The curvature of the energy in N for hard-core bosons on a sawtooth ring of three triangles

The bonds ⟨ij⟩ are 1–2, 1–3, 1–5, 1–6, 2–3, 3–4, 3–5, 4–5, 5–6. N bosons, at most one to a site, have H = Σ [V nᵢnⱼ − t(bᵢ†bⱼ + bⱼ†bᵢ)]. With E(N) the lowest eigenvalue, is G = E(N + 1) + E(N − 1) − 2E(N) positive?
  (a) N = 3; t = 1; V = 4
  (b) N = 3; t = 3 on 1–3, 1–5, 3–5 and 1 elsewhere; V = 6

Bounds are rounded outwards (lower ones down, upper ones up). Percentages come from the rounded numbers as printed.

(a) Take N = 2. No off-diagonal element is positive, so by Perron–Frobenius some ground state is nonnegative and has every symmetry. Up to the site permutations (1 3 5)(2 4 6) and (1 3)(4 6), the amplitudes (with their weights) are ψ₁ on 110000 (6), ψ₂ on 101000 (3), ψ₃ on 100100 (3), ψ₄ on 010100 (3). The weight w counts the configurations that share an amplitude. H is symmetric for the squared norm Σ wψ², and ⟨H⟩ = Σ wψ(Hψ)/Σ wψ². On the amplitudes, H acts as
  (Hψ)₁ = 3ψ₁ − ψ₂ − ψ₃ − ψ₄
  (Hψ)₂ = −2ψ₁ + 2ψ₂ − 2ψ₃
  (Hψ)₃ = −2ψ₁ − 2ψ₂ − 2ψ₄
  (Hψ)₄ = −2ψ₁ − 2ψ₃
For any positive ψ, the lowest level is a weighted average of the entry-by-entry ratios Hψ/ψ, as the overlap of ψ with that nonnegative ground state shows. So the least ratio is a lower bound (Barta), while ⟨H⟩ is an upper bound. ψ = (14, 19, 37, 30) gives Hψ = (−44, −64, −126, −102), with ratios of about −3.14, −3.37, −3.41, −3.4. The least gives E(2) ≥ −126/37 ≥ −3.4055, and ⟨H⟩ = (−3696 − 3648 − 13986 − 9180)/(1176 + 1083 + 4107 + 2700) = −5085/1511 ≤ −3.3653.

Take N = 3. The amplitudes (with their weights) are ψ₁ on 111000 (3), ψ₂ on 110100 (6), ψ₃ on 110010 (6), ψ₄ on 110001 (3), ψ₅ on 101010 (1), ψ₆ on 010101 (1). Now
  (Hψ)₁ = 12ψ₁ − 2ψ₂ − 2ψ₃
  (Hψ)₂ = −ψ₁ + 3ψ₂ − 2ψ₃ − ψ₄ − ψ₆
  (Hψ)₃ = −ψ₁ − 2ψ₂ + 7ψ₃ − ψ₄ − ψ₅
  (Hψ)₄ = −2ψ₂ − 2ψ₃ + 8ψ₄
  (Hψ)₅ = −6ψ₃ + 12ψ₅
  (Hψ)₆ = −6ψ₂
ψ = (2, 9, 3, 3, 2, 31) gives Hψ = (0, −15, −4, 0, 6, −54), with ratios of about 0, −1.67, −1.33, 0, 3, −1.74. The least gives E(3) ≥ −54/31 ≥ −1.7420, and ⟨H⟩ = (−810 − 72 + 12 − 1674)/(12 + 486 + 54 + 27 + 4 + 961) = −318/193 ≤ −1.6476.

Take N = 4. The amplitudes (with their weights) are ψ₁ on 111100 (6), ψ₂ on 111010 (3), ψ₃ on 110110 (3), ψ₄ on 110101 (3). Now
  (Hψ)₁ = 15ψ₁ − ψ₂ − ψ₃ − ψ₄
  (Hψ)₂ = −2ψ₁ + 20ψ₂ − 2ψ₃
  (Hψ)₃ = −2ψ₁ − 2ψ₂ + 12ψ₃ − 2ψ₄
  (Hψ)₄ = −2ψ₁ − 2ψ₃ + 6ψ₄
ψ = (2, 1, 5, 14) gives Hψ = (10, 6, 26, 70), with ratios 5, 6, 5.2, 5. The least gives E(4) ≥ 5, and ⟨H⟩ = (120 + 18 + 390 + 2940)/(24 + 3 + 75 + 588) = 578/115 ≤ 5.0261.

Hence G ≥ 5 − 3.4055 − 2·(−1.6476) = 4.8897 and G ≤ 5.0261 − 3.3653 − 2·(−1.742) = 5.1448, a range of 5.1% of the uncertified numerical value 4.986. So G > 0, and at any chemical potential μ strictly between 1.7579 and 6.6476, E − μN is lower at N = 3 than at 2 or 4.

(b) Take N = 2. Up to the site permutations (1 3 5)(2 4 6) and (1 3)(4 6), the amplitudes (with their weights) are ψ₁ on 110000 (6), ψ₂ on 101000 (3), ψ₃ on 100100 (3), ψ₄ on 010100 (3). Now
  (Hψ)₁ = 3ψ₁ − ψ₂ − 3ψ₃ − ψ₄
  (Hψ)₂ = −2ψ₁ − 2ψ₃
  (Hψ)₃ = −6ψ₁ − 2ψ₂ − 2ψ₄
  (Hψ)₄ = −2ψ₁ − 2ψ₃
ψ = (7, 8, 14, 8) gives Hψ = (−37, −42, −74, −42), with ratios of about −5.29, −5.25, −5.29, −5.25. The least gives E(2) ≥ −37/7 ≥ −5.2858, and ⟨H⟩ = (−1554 − 1008 − 3108 − 1008)/(294 + 192 + 588 + 192) = −1113/211 ≤ −5.2748.

Take N = 3. The amplitudes (with their weights) are ψ₁ on 111000 (3), ψ₂ on 110100 (6), ψ₃ on 110010 (6), ψ₄ on 110001 (3), ψ₅ on 101010 (1), ψ₆ on 010101 (1). Now
  (Hψ)₁ = 18ψ₁ − 2ψ₂ − 6ψ₃
  (Hψ)₂ = −ψ₁ + 3ψ₂ − 2ψ₃ − 3ψ₄ − ψ₆
  (Hψ)₃ = −3ψ₁ − 2ψ₂ + 9ψ₃ − ψ₄ − ψ₅
  (Hψ)₄ = −6ψ₂ − 2ψ₃ + 12ψ₄
  (Hψ)₅ = −6ψ₃ + 18ψ₅
  (Hψ)₆ = −6ψ₂
ψ = (2, 10, 3, 5, 1, 28) gives Hψ = (−2, −21, −5, −6, 0, −60), with ratios of about −1, −2.1, −1.67, −1.2, 0, −2.14. The least gives E(3) ≥ −15/7 ≥ −2.1429, and ⟨H⟩ = (−12 − 1260 − 90 − 90 − 1680)/(12 + 600 + 54 + 75 + 1 + 784) = −1566/763 ≤ −2.0524.

Take N = 4. The amplitudes (with their weights) are ψ₁ on 111100 (6), ψ₂ on 111010 (3), ψ₃ on 110110 (3), ψ₄ on 110101 (3). Now
  (Hψ)₁ = 21ψ₁ − ψ₂ − 3ψ₃ − ψ₄
  (Hψ)₂ = −2ψ₁ + 30ψ₂ − 2ψ₃
  (Hψ)₃ = −6ψ₁ − 2ψ₂ + 18ψ₃ − 2ψ₄
  (Hψ)₄ = −2ψ₁ − 2ψ₃ + 6ψ₄
ψ = (4, 1, 8, 37) gives Hψ = (22, 6, 44, 198), with ratios of about 5.5, 6, 5.5, 5.35. The least gives E(4) ≥ 198/37 ≥ 5.3513, and ⟨H⟩ = (528 + 18 + 1056 + 21978)/(96 + 3 + 192 + 4107) = 3930/733 ≤ 5.3616.

Hence G ≥ 5.3513 − 5.2858 − 2·(−2.0524) = 4.1703 and G ≤ 5.3616 − 5.2748 − 2·(−2.1429) = 4.3726, a range of 4.8% of the numerical value 4.204. So G > 0, and at any chemical potential μ strictly between 3.2334 and 7.4037, E − μN is lower at N = 3 than at 2 or 4.